Temple and Lehmann bounds for an exponential wall in the s wave

In the continuum in three dimensions, H = −∇² + V(r) (ħ = 1, mass ½), with V(r) = 25e^r. Bound the lowest level E with ℓ = 0, using N-term polynomials in r² times r e^(−3r²) as reduced radial functions. Errors are relative to the kinetic energy.

Bounds are rounded outwards (lower ones down, upper ones up), and Temple's parameter ρ is rounded down. Errors and the gap come from the printed numbers.

Temple's bound, E ≥ ⟨H⟩ − σ²/(ρ − ⟨H⟩) with σ² = ⟨H²⟩ − ⟨H⟩², follows from (H − E)(H − ρ) ≥ 0. It needs a ρ above ⟨H⟩ and no higher than the rest of this sector's spectrum. Interval arithmetic shows V ≥ 25 + 38.5641r². That harmonic potential, a constant plus b²r² with b = 6.21, adds b(4n + 3) to that constant for n nodes. It therefore has its second level at 25 + 6.21·7 ≈ 68.47, so take ρ = 68.47. For reference, node counting gives 49.356304 < E < 49.356305, with a kinetic energy near 9.61. The tables give the N-term Ritz upper bound, that state's variance and Temple bound, and Lehmann's lower bound. Brackets give errors from the middle of the node count's interval.

For u = r e^(−3r²), Hu/u = 18 − 36r² + 25e^r. ⟨r²⟩ = 1/4 = 0.25 and ⟨e^r⟩ ≈ 1.6163269, so ⟨H⟩ ≈ 49.408173. The square is 324 − 1296r² + 1296r⁴ + 625e^(2r) + 900e^r − 1800r²e^r, so ⟨H²⟩ ≈ 324.00000 − 324.00000 + 135.00000 + 1701.89894 + 1454.69423 − 848.63459 ≈ 2442.9586 and σ² ≈ 1.7910. Temple subtracts 1.7910/19.062 ≈ 0.09396.
With u normalized and r²u added, the matrices of 1, H and H² are S ≈ [[1, 0.25], [0.25, 0.104167]], H ≈ [[49.4082, 12.5366], [12.5366, 6.24195]] and G ≈ [[2442.96, 633.227], [633.227, 388.987]]. From the unrounded entries, Ritz's equation is λ² − 122.88807λ + 3629.6899 ≈ 0. Lehmann's bound, the best Temple bound in the span, is the root below ρ of det(G − ρH − λ(H − ρS)), here λ² − 123.07223λ + 3637.4591 ≈ 0.
N | Ritz | its σ² | its Temple bound | Lehmann
1 | 49.4082 (0.54%) | 1.79 | 49.314 (0.44%) | 49.314 (0.44%)
2 | 49.3743 (0.19%) | 1.04 | 49.319 (0.39%) | 49.319 (0.39%)
3 | 49.3615 (0.054%) | 0.448 | 49.338 (0.19%) | 49.338 (0.19%)
4 | 49.3581 (0.019%) | 0.209 | 49.3471 (0.096%) | 49.3471 (0.096%)
6 | 49.35669 (0.0040%) | 0.0707 | 49.3529 (0.035%) | 49.3529 (0.035%)
8 | 49.35644 (0.0014%) | 0.0325 | 49.3547 (0.017%) | 49.3547 (0.017%)
At N = 8 (1.2 s), the Ritz state's innermost 1% of probability carries 37% of σ², and its outermost 1% carries 12%. The node count's ρ = 73.4 would take Lehmann's bound to 49.3551 (0.013%).

With ρ = 68.47, the table gives at best 49.3547 ≤ E ≤ 49.35644, a gap of 0.018%.